Order of two Bloch levels at Γ in a hexagonal lattice with plane group p6mm

A particle in the infinite continuum has H = −∇² + V, with

V = C₁ + C₂
C₁ = cos 2x + cos 2y + cos(2x − 2y)
C₂ = cos(3x − 2y) + cos(3x − y) + cos(2x − 3y) + cos(2x + y) + cos(x − 3y) + cos(x + 2y)

The coordinates are the phases bᵢ·r of the cell's reciprocal basis, so ∇² = ∂x² + ∂x∂y + ∂y², with energies in units of ħ²b₁²/2m. Reciprocal vectors G = (h, j) have integer entries, and |G|² = h² + hj + j².

At Bloch vector k = (0, 0), sector A is odd under (x, y) → (−x + y, y) and (x − y, −y). Sector B is even under (x − y, −y), and odd under (−x + y, y). Bound their lowest levels, E_A and E_B, and Δ = E_B − E_A.

Bounds are rounded outwards (lower ones down, upper ones up), and each term in a sum's upper bound is rounded up. Percentages, and bounds on Δ for this V, come from the printed numbers.

Term by term V ≥ −(1×3 + 1×6) = −9, and subdividing the cell proves V ≥ v = −4.51.

Sector A has symmetrized waves of kinetic energy 1, 3, 4, …, of which ten are needed.

function | kinetic energy t | mean square
f₁ = cos x − cos(x − y) | 1 | 1
f₂ = cos(x − 2y) − cos(x + y) | 3 | 1
f₃ = cos 2x − cos(2x − 2y) | 4 | 1
f₄ = cos(3x − 2y) − cos(3x − y) | 7 | 1
f₅ = cos(2x − 3y) − cos(2x + y) | 7 | 1
f₆ = cos(x − 3y) − cos(x + 2y) | 7 | 1
f₇ = cos 3x − cos(3x − 3y) | 9 | 1
f₈ = cos(2x − 4y) − cos(2x + 2y) | 12 | 1
f₉ = cos(4x − 3y) − cos(4x − y) | 13 | 1
f₁₀ = cos(3x − 4y) − cos(3x + y) | 13 | 1

C₁f₁ = (1/2) f₁ + f₂ + (1/2) f₄ − (1/2) f₆ + (1/2) f₇
C₂f₁ = −(1/2) f₂ − (1/2) f₃ + (1/2) f₅ + (1/2) f₆ − (1/2) f₇ − (1/2) f₈ − (1/2) f₉ − (1/2) f₁₀
Vf₁ = 0.5 f₁ + 0.5 f₂ − 0.5 f₃ + 0.5 f₄ + 0.5 f₅ − 0.5 f₈ − 0.5 f₉ − 0.5 f₁₀

So f₁ has energy θ = 1 + 0.5 = 1.5, and squared couplings (after normalization) w₂ = 0.5² = 0.25, w₃ = 0.5² = 0.25, w₄ = 0.5² = 0.25, w₅ = 0.5² = 0.25, w₈ = 0.5² = 0.25, w₉ = 0.5² = 0.25 and w₁₀ = 0.5² = 0.25. W = V − v is nonnegative with mean 5.01 in f₁, so Cauchy–Schwarz gives W ≥ |Wf₁⟩⟨Wf₁|/⟨f₁, Wf₁⟩ (Aronszajn). This rank-one term lifts the lowest level of −∇² + v from −3.51 to at least E, for any E between that and the next level, −1.51, at which Σ w/(t + v − E) ≤ 5.01²/(E + 3.51) − 5.01. At E = −1.55 the left side is 0.25/0.04 + 0.25/1.04 + 0.5/4.04 + 0.25/9.04 + 0.5/10.04 ≤ 6.250 + 0.241 + 0.124 + 0.028 + 0.050 = 6.693 and the right is at least 7.796, so E_A ≥ −1.55. V averages 0 in f₂, so f₁ + u f₂ has energy (1.5 + u + 3 u²)/(1 + u²), and u = −0.3 gives E_A ≤ 1.35.

Sector B starts at t = 1, 3, 3, …, of which twelve are needed.

function | t | mean square
g₁ = sin x + sin(x − y) | 1 | 1
g₂ = sin(2x − y) | 3 | 1/2
g₃ = sin(x − 2y) + sin(x + y) | 3 | 1
g₄ = sin 2x + sin(2x − 2y) | 4 | 1
g₅ = sin(3x − 2y) + sin(3x − y) | 7 | 1
g₆ = sin(2x − 3y) + sin(2x + y) | 7 | 1
g₇ = sin(x − 3y) + sin(x + 2y) | 7 | 1
g₈ = sin 3x + sin(3x − 3y) | 9 | 1
g₉ = sin(4x − 2y) | 12 | 1/2
g₁₀ = sin(2x − 4y) + sin(2x + 2y) | 12 | 1
g₁₁ = sin(4x − 3y) + sin(4x − y) | 13 | 1
g₁₂ = sin(3x − 4y) + sin(3x + y) | 13 | 1

C₁g₁ = −(1/2) g₁ + (1/2) g₅ + (1/2) g₇ + (1/2) g₈
C₂g₁ = −g₂ − (1/2) g₃ − (1/2) g₄ + (1/2) g₆ − (1/2) g₇ + (1/2) g₈ + g₉ + (1/2) g₁₀ + (1/2) g₁₁ + (1/2) g₁₂
Vg₁ = −0.5 g₁ − g₂ − 0.5 g₃ − 0.5 g₄ + 0.5 g₅ + 0.5 g₆ + g₈ + g₉ + 0.5 g₁₀ + 0.5 g₁₁ + 0.5 g₁₂

Here θ = 1 − 0.5 = 0.5, and w₂ = 1²/2 = 0.5, w₃ = 0.5² = 0.25, w₄ = 0.5² = 0.25, w₅ = 0.5² = 0.25, w₆ = 0.5² = 0.25, w₈ = 1² = 1, w₉ = 1²/2 = 0.5, w₁₀ = 0.5² = 0.25, w₁₁ = 0.5² = 0.25 and w₁₂ = 0.5² = 0.25. Now W has mean 4.01, and E = −1.69 lies between −3.51 and −1.51. The sum is 0.75/0.18 + 0.25/1.18 + 0.5/4.18 + 1/6.18 + 0.75/9.18 + 0.5/10.18 ≤ 4.167 + 0.212 + 0.120 + 0.162 + 0.082 + 0.050 = 4.793, against 4.01²/1.82 − 4.01 ≥ 4.825, so E_B ≥ −1.69. V averages 0 in g₂, so g₁ + u g₂ has energy (0.5 − u + 1.5 u²)/(1 + 0.5 u²), and u = 0.37 gives E_B ≤ 0.32.

So far −3.04 ≤ Δ ≤ 1.87, which leaves the order open. Now let P project on a sector's n functions of least kinetic energy, listed above or not. Ritz's upper bound ignores the rest. Schur's lower bound keeps the couplings to them, but lowers V to −4.51 among them. Aronszajn's lowers W = V + 4.51 ≥ 0 to WP(PWP)⁻¹PW, and also bounds the second level, which Temple's inequality needs.

sector | n | Ritz (upper) | Schur | Aronszajn | Temple | (upper − best lower)/splitting | time
A | 1 | 1.50 | −1.61 | −1.55 | no bound | 306% | 2 ms
A | 3 | 1.07 | 0.57 | 0.62 | −0.90 | 45% | 2 ms
A | 7 | 0.96 | 0.76 | 0.78 | −0.10 | 18% | 3 ms
A | 18 | 0.8386 | 0.8370 | 0.8371 | 0.8147 | 0.15% | 3 ms
A | 41 | 0.8372826 | 0.8372790 | 0.8372790 | 0.8371691 | 0.00036% | 4 ms
B | 1 | 0.50 | −1.92 | −1.69 | no bound | 220% | 3 ms
B | 3 | 0.23 | −0.92 | −0.79 | no bound | 102% | 2 ms
B | 7 | 0.08 | −0.35 | −0.29 | −1.15 | 37% | 2 ms
B | 17 | −0.1536 | −0.1601 | −0.1597 | −0.2109 | 0.61% | 3 ms
B | 39 | −0.158646 | −0.158665 | −0.158664 | −0.159002 | 0.0018% | 4 ms

Hence −0.9959466 ≤ Δ ≤ −0.9959250, and B is lower. Among all the levels at this k (uncertified), E_A is shared by bands 6 and 7 and E_B is shared by bands 4 and 5.

First-order perturbation theory gives Δ = −1. Second order gives 1.5 − 0.25/2 − 0.25/3 − 0.5/6 − 0.25/11 − 0.5/12 ≈ 1.144 for A, which is provably too high, by about 31% of |Δ|. For B it gives 0.5 − 0.75/2 − 0.25/3 − 0.5/6 − 1/8 − 0.75/11 − 0.5/12 ≈ −0.277, which is provably too low, by about 12% of |Δ|.

With λV in place of V, the two unrounded second-order sums predict Δ ≈ −λ − 0.4205 λ².

λ | predicted | certified Δ
−1 | 0.580 | [0.558, 0.559]
0.25 | −0.276 | [−0.272, −0.271]
0.5 | −0.605 | [−0.561, −0.560]
1 | −1.42 | [−0.996, −0.995]
2 | −3.68 | [−1.22, −1.21]
4 | −10.7 | [−1.24, −1.23]